Five spins coupled to three boson modes

X and Z are Pauli matrices, a string is a product of them, and a₁, a₂ and a₃ annihilate bosons. Enclose the lowest eigenvalue E₀ of
  (a) H = −2Z₃Z₄ − 2Z₃Z₅ − X₁ − 4X₂ − 3X₃ − 2X₄ − 4X₅ + 4a₁†a₁ + (a₁ + a₁†)(Z₁ + 2Z₂ + Z₃ + Z₄) + a₂†a₂ + (a₂ + a₂†)(Z₁ + Z₂ + 2Z₅) + 2a₃†a₃ + (a₃ + a₃†)(Z₁ − Z₄)
  (b) H = −Z₃Z₄ + Z₃Z₅ − 4X₁ − 3X₂ − 2X₃ − 3X₄ − X₅ + 4a₁†a₁ + (a₁ + a₁†)(Z₁ + Z₂ + Z₃ + 2Z₄) + 2a₂†a₂ + (a₂ + a₂†)(−Z₁ − Z₂ + Z₅) + a₃†a₃ + (a₃ + a₃†)(2Z₁ + Z₄)
  (c) H = Z₃Z₄ − 2Z₃Z₅ − 4X₁ − 2X₂ − 3X₃ − 2X₄ − 2X₅ + 4a₁†a₁ + (a₁ + a₁†)(2Z₁ + Z₂ + 2Z₃ + Z₄) + a₂†a₂ + (a₂ + a₂†)(Z₁ + Z₂ + Z₅) + a₃†a₃ + (a₃ + a₃†)(−Z₁ + Z₄)

Bounds are rounded outwards (lower ones down, upper ones up). Percentages come from the rounded numbers as printed.

(a) A mode of frequency ω that couples to a spin operator Q has ωa†a + (a + a†)Q = ω(a + Q/ω)†(a + Q/ω) − Q²/ω. The first term is nonnegative, and is dropped. Here Q²/ω is
  (Z₁ + 2Z₂ + Z₃ + Z₄)²/4 = 7/4 + Z₁Z₂ + (1/2)Z₁Z₃ + (1/2)Z₁Z₄ + Z₂Z₃ + Z₂Z₄ + (1/2)Z₃Z₄, for a₁
  (Z₁ + Z₂ + 2Z₅)²/1 = 6 + 2Z₁Z₂ + 4Z₁Z₅ + 4Z₂Z₅, for a₂
  (Z₁ − Z₄)²/2 = 1 − Z₁Z₄, for a₃
so H ≥ −35/4 + K, with K = −(5/2)Z₃Z₄ − 2Z₃Z₅ − X₁ − 4X₂ − 3X₃ − 2X₄ − 4X₅ − 3Z₁Z₂ − (1/2)Z₁Z₃ + (1/2)Z₁Z₄ − Z₂Z₃ − Z₂Z₄ − 4Z₁Z₅ − 4Z₂Z₅. On any set of mutually anticommuting strings P, Σ⟨P⟩² ≤ 1, because the operator Σ⟨P⟩P has the mean Σ⟨P⟩² and squares to that same number. These inequalities can be added with weights. The weighted sets
  3 × {X₁, Z₁Z₂}
  3 × {X₂, Z₁Z₂}
  1 × {X₃, Z₁Z₃}
  2 × {X₂, Z₂Z₃}
  1 × {X₄, Z₁Z₄}
  2 × {X₄, Z₂Z₄}
  3 × {Z₃Z₄, X₃}
  2 × {Z₃Z₄, X₄}
  8 × {X₅, Z₁Z₅}
  5 × {X₂, Z₂Z₅}
  3 × {X₅, Z₂Z₅}
  4 × {Z₃Z₅, X₃}
add up to 5⟨Z₃Z₄⟩² + 4⟨Z₃Z₅⟩² + 3⟨X₁⟩² + 10⟨X₂⟩² + 8⟨X₃⟩² + 5⟨X₄⟩² + 11⟨X₅⟩² + 6⟨Z₁Z₂⟩² + ⟨Z₁Z₃⟩² + ⟨Z₁Z₄⟩² + 2⟨Z₂Z₃⟩² + 2⟨Z₂Z₄⟩² + 8⟨Z₁Z₅⟩² + 8⟨Z₂Z₅⟩² ≤ 37. By Cauchy–Schwarz, with each squared coupling divided by its coefficient in that sum,
  ⟨K⟩² ≤ 37·((25/4)/5 + 4/4 + 1/3 + 16/10 + 9/8 + 4/5 + 16/11 + 9/6 + (1/4)/1 + (1/4)/1 + 1/2 + 1/2 + 16/8 + 16/8) = 711251/1320,
so E₀ ≥ −31.9627.

For an upper bound, give the spins (⟨Z⟩, ⟨X⟩) = (1, 0), (0.96, 0.28), (0.96, 0.28), (0.96, 0.28), (0.96, 0.28), so that ⟨Q⟩ is 4.84 for a₁, 3.88 for a₂ and 0.04 for a₃. A coherent state with a = −⟨Q⟩/ω adds −⟨Q⟩²/ω, and ⟨H⟩ = −2·0.96·0.96 − 2·0.96·0.96 − 4·0.28 − 3·0.28 − 2·0.28 − 4·0.28 − 0.25·23.4256 − 15.0544 − 0.5·0.0016 = −28.238.

Hence −31.9627 ≤ E₀ ≤ −28.238, a gap of 13% of the trial energy's depth below the mean over all spin states with no bosons (at 0).

(b) Here Q²/ω is
  (Z₁ + Z₂ + Z₃ + 2Z₄)²/4 = 7/4 + (1/2)Z₁Z₂ + (1/2)Z₁Z₃ + Z₁Z₄ + (1/2)Z₂Z₃ + Z₂Z₄ + Z₃Z₄, for a₁
  (−Z₁ − Z₂ + Z₅)²/2 = 3/2 + Z₁Z₂ − Z₁Z₅ − Z₂Z₅, for a₂
  (2Z₁ + Z₄)²/1 = 5 + 4Z₁Z₄, for a₃
so H ≥ −33/4 + K, with K = −2Z₃Z₄ + Z₃Z₅ − 4X₁ − 3X₂ − 2X₃ − 3X₄ − X₅ − (3/2)Z₁Z₂ − (1/2)Z₁Z₃ − 5Z₁Z₄ − (1/2)Z₂Z₃ − Z₂Z₄ + Z₁Z₅ + Z₂Z₅. The weighted sets
  2 × {X₁, Z₁Z₂}
  1 × {X₂, Z₁Z₂}
  1 × {X₁, Z₁Z₃}
  1 × {X₂, Z₂Z₃}
  3 × {X₁, Z₁Z₄}
  6 × {X₄, Z₁Z₄}
  2 × {X₂, Z₂Z₄}
  4 × {Z₃Z₄, X₃}
  2 × {X₁, Z₁Z₅}
  2 × {X₂, Z₂Z₅}
  2 × {Z₃Z₅, X₅}
add up to 4⟨Z₃Z₄⟩² + 2⟨Z₃Z₅⟩² + 8⟨X₁⟩² + 6⟨X₂⟩² + 4⟨X₃⟩² + 6⟨X₄⟩² + 2⟨X₅⟩² + 3⟨Z₁Z₂⟩² + ⟨Z₁Z₃⟩² + 9⟨Z₁Z₄⟩² + ⟨Z₂Z₃⟩² + 2⟨Z₂Z₄⟩² + 2⟨Z₁Z₅⟩² + 2⟨Z₂Z₅⟩² ≤ 26. By Cauchy–Schwarz,
  ⟨K⟩² ≤ 26·(4/4 + 1/2 + 16/8 + 9/6 + 4/4 + 9/6 + 1/2 + (9/4)/3 + (1/4)/1 + 25/9 + (1/4)/1 + 1/2 + 1/2 + 1/2) = 6331/18,
so E₀ ≥ −27.0043.

For an upper bound, give the spins (⟨Z⟩, ⟨X⟩) = (0.96, 0.28), (0.8, 0.6), (0.96, 0.28), (0.96, 0.28), (−0.96, 0.28), so that ⟨Q⟩ is 4.64 for a₁, −2.72 for a₂ and 2.88 for a₃. Then ⟨H⟩ = −0.96·0.96 + 0.96·(−0.96) − 4·0.28 − 3·0.6 − 2·0.28 − 3·0.28 − 0.28 − 0.25·21.5296 − 0.5·7.3984 − 8.2944 = −23.8192.

Hence −27.0043 ≤ E₀ ≤ −23.8192, a gap of 13% of the trial energy's depth below the mean over all spin states with no bosons (at 0).

(c) Here Q²/ω is
  (2Z₁ + Z₂ + 2Z₃ + Z₄)²/4 = 5/2 + Z₁Z₂ + 2Z₁Z₃ + Z₁Z₄ + Z₂Z₃ + (1/2)Z₂Z₄ + Z₃Z₄, for a₁
  (Z₁ + Z₂ + Z₅)²/1 = 3 + 2Z₁Z₂ + 2Z₁Z₅ + 2Z₂Z₅, for a₂
  (−Z₁ + Z₄)²/1 = 2 − 2Z₁Z₄, for a₃
so H ≥ −15/2 + K, with K = −2Z₃Z₅ − 4X₁ − 2X₂ − 3X₃ − 2X₄ − 2X₅ − 3Z₁Z₂ − 2Z₁Z₃ + Z₁Z₄ − Z₂Z₃ − (1/2)Z₂Z₄ − 2Z₁Z₅ − 2Z₂Z₅. The weighted sets
  9 × {X₁, Z₁Z₂}
  4 × {X₁, Z₁Z₃}
  2 × {X₃, Z₁Z₃}
  1 × {X₂, Z₂Z₃}
  2 × {X₃, Z₂Z₃}
  4 × {X₄, Z₁Z₄}
  2 × {X₄, Z₂Z₄}
  6 × {X₅, Z₁Z₅}
  5 × {X₂, Z₂Z₅}
  1 × {X₅, Z₂Z₅}
  6 × {Z₃Z₅, X₃}
add up to 6⟨Z₃Z₅⟩² + 13⟨X₁⟩² + 6⟨X₂⟩² + 10⟨X₃⟩² + 6⟨X₄⟩² + 7⟨X₅⟩² + 9⟨Z₁Z₂⟩² + 6⟨Z₁Z₃⟩² + 4⟨Z₁Z₄⟩² + 3⟨Z₂Z₃⟩² + 2⟨Z₂Z₄⟩² + 6⟨Z₁Z₅⟩² + 6⟨Z₂Z₅⟩² ≤ 42. By Cauchy–Schwarz,
  ⟨K⟩² ≤ 42·(4/6 + 16/13 + 4/6 + 9/10 + 4/6 + 4/7 + 9/9 + 4/6 + 1/4 + 1/3 + (1/4)/2 + 4/6 + 4/6) = 91843/260,
so E₀ ≥ −26.2948.

For an upper bound, give the spins (⟨Z⟩, ⟨X⟩) = (−0.96, 0.28), (−0.96, 0.28), (−0.96, 0.28), (0.8, 0.6), (−0.96, 0.28), so that ⟨Q⟩ is −4 for a₁, −2.88 for a₂ and 1.76 for a₃. Then ⟨H⟩ = (−0.96)·0.8 − 2·(−0.96)·(−0.96) − 4·0.28 − 2·0.28 − 3·0.28 − 2·0.6 − 2·0.28 − 0.25·16 − 8.2944 − 3.0976 = −22.2832.

Hence −26.2948 ≤ E₀ ≤ −22.2832, a gap of 18% of the trial energy's depth below the mean over all spin states with no bosons (at 0).